Moment hierarchy for the transverse-field Ising ferromagnet on a five-coordinated tetragonal net, J = (−0.5, −0.3, −1), h = 2

Spins 1/2 with Pauli matrices X, Y, Z sit on an infinite five-coordinated tetragonal net. Its 3D cell has four sites (A1 to A4), and A1(0,0,1) is A1 shifted by (0,0,1) cells. Each cell's ten bonds form three symmetry classes:
class 1, J₁ = −0.5: A1–A1(0,0,1), A2–A2(0,0,1), A3–A3(0,0,1), A4–A4(0,0,1) (making chains)
class 2, J₂ = −0.3: A1–A4, A2–A3(0,−1,−1) (making dimers)
class 3, J₃ = −1: A1–A2, A1–A3, A2–A4(1,0,−1), A3–A4(1,0,1) (making chains)
H = Σ J ZᵢZⱼ − h Σ Xᵢ counts each bond once, with h = 2. Bound the ground-state energy per site, e.

Bounds and proved ranges are rounded outwards (lower ends down, upper ends up). Gaps and percentages come from the printed numbers.

Let z₁, z₂, z₃ be the means of ⟨ZZ⟩ over each class and x that of ⟨X⟩ over the sites. Then e = −0.5 z₁ − 0.15 z₂ − z₃ − 2x. A site's X term anticommutes with its half of its bonds, of norm 1.65. Their squares add, so e ≥ −√(2² + 1.65²) ≥ −2.5928.

Any state bounds e from above. These repeat a unit along the given cell vectors, perhaps with commuting or disjoint gates on top, so that interval arithmetic can evaluate them on the infinite lattice.
optimized unit | repeated by | e ≤
four unentangled spins | (1,0,0) (0,1,0) (0,0,1) | −2.2560
four spins with 10 commuting gates exp(−iθSᶻSᶻ), one a bond, in local axes | (1,0,0) (0,1,0) (0,0,1) | −2.2741
one 16-site cluster | (1,0,0) (0,1,0) (0,0,4) | −2.2716
one 16-site cluster joined by two 4-site gates | (1,0,0) (0,1,0) (0,0,4) | −2.2743

The matrix ⟨P†Q⟩ over any list of operators is positive semidefinite in every state. A ground state averaged over symmetries keeps its energy, so entries can be equated under translations and 8 point operations, and many vanish or coincide by spin symmetries and time reversal. Optimizing over the remaining entries, or moments, is a semidefinite program, whose dual certificate is verified in interval arithmetic. The list is centred on A1, with 1 included, and reach is the sum of an operator's sites' distances from the centre, in bonds. For example, with A1, A1(0,0,1), A4, A2 as sites 0 to 3, the matrix's real part includes
P \ Q | Z₀ | Z₁ | Z₂ | Z₃ | iY₀
Z₀ | 1 | z₁ | z₂ | z₃ | x
Z₁ | z₁ | 1 | ⟨Z₁Z₂⟩ | ⟨Z₁Z₃⟩ | 0
Z₂ | z₂ | ⟨Z₁Z₂⟩ | 1 | ⟨Z₂Z₃⟩ | 0
Z₃ | z₃ | ⟨Z₁Z₃⟩ | ⟨Z₂Z₃⟩ | 1 | 0
iY₀ | x | 0 | 0 | 0 | 1

rung | operators added (how many) | moments | e ≥ | relative gap to −2.2743 | uncertified z₁, z₂, z₃, x | seconds
1 | X, Y, Z to reach 1 (18); H's own bond strings to reach 1 (5) | 38 | −2.3695 | 4.2% | 0.57, 0.55, 0.61, 0.70 | <0.1
2 | X, Y, Z to reach 3 (147); H's own bond strings to reach 3 (25) | 574 | −2.3081 | 1.5% | 0.58, 0.55, 0.62, 0.66 | 0.3
3 | other Pauli strings on bonds to reach 1 (40) | 1116 | −2.2887 | 0.63% | 0.57, 0.55, 0.60, 0.66 | 0.9
4 | X, Y, Z to reach 4 (309); other Pauli strings on bonds to reach 3 (200) | 4132 | −2.2819 | 0.33% | 0.57, 0.55, 0.60, 0.66 | 30

Starting from rung 3's −2.2887, each group of operators is either dropped or extended by one shell, and the extensions' gains were used to choose rung 4:
operators | e ≥ if dropped | next reach (how many) | moments | e ≥ if extended
X, Y, Z | −2.3387 | 4 (309) | 2132 | −2.2864
H's own bond strings | −2.2887 | 5 (75) | 1655 | −2.2886
other Pauli strings on bonds | −2.3081 | 3 (200) | 2876 | −2.2835
Dropping X, Y, Z costs most, 0.05 or 347% of that rung's gap. Of the extensions that were run, that of other Pauli strings on bonds gains most, 0.0052 or 36% of that rung's gap.

Rung 4 raises the −2.5928 found by hand to −2.2819, with a separate certificate that isn't printed. So −2.2819 ≤ e ≤ −2.2743, which is 0.0183 to 0.0259 below the unentangled state's −2.2560. Quantum Monte Carlo on 896 sites at temperature 1/10 gives an uncertified −2.2755 ± 0.0006. Minimizing and maximizing a mean under rung 3 and e ≤ −2.2743 bounds it too.
symmetry-averaged mean | rung 4, uncertified | best trial state | proved range
z₁ | 0.573 | 0.584 | 0.424 to 0.698
z₂ | 0.555 | 0.567 | 0.360 to 0.692
z₃ | 0.599 | 0.609 | not run
x | 0.657 | 0.644 | 0.558 to 0.763
ZZ on A1–A2(0,0,1) (2 steps) | 0.559 | not run | 0.393 to 0.693
ZZ on A1–A2(0,0,−1) (2 steps) | 0.557 | not run | 0.389 to 0.691
ZZ on A1–A4(1,0,0) (3 steps) | 0.554 | not run | 0.372 to 0.696
ZZ on A1–A2(0,0,2) (3 steps) | 0.550 | not run | not run
ZZ on A1–A2(0,0,3) (4 steps) | 0.546 | not run | not run

At other values of h, rung 3 and a state with commuting gates, its repeating unit and angles chosen afresh for each row, give these bounds, beside the rung's uncertified means:
h | e ≥ | e ≤ | relative gap | z₁ | z₂ | z₃ | x | ZZ on A1–A2(0,0,1)
0.5 | −1.6882 | −1.6879 | 0.018% | 0.98 | 0.98 | 0.98 | 0.15 | 0.98
1 | −1.8047 | −1.8026 | 0.12% | 0.90 | 0.90 | 0.90 | 0.31 | 0.90
1.5 | −2.0034 | −1.9966 | 0.34% | 0.77 | 0.76 | 0.78 | 0.48 | 0.77
2.5 | −2.6642 | −2.6419 | 0.84% | 0.31 | 0.27 | 0.37 | 0.84 | 0.28
3 | −3.1177 | −3.1036 | 0.45% | 0.13 | 0.08 | 0.20 | 0.95 | 0.08
4 | −4.0839 | −4.0790 | 0.12% | 0.07 | 0.04 | 0.13 | 0.98 | 0.03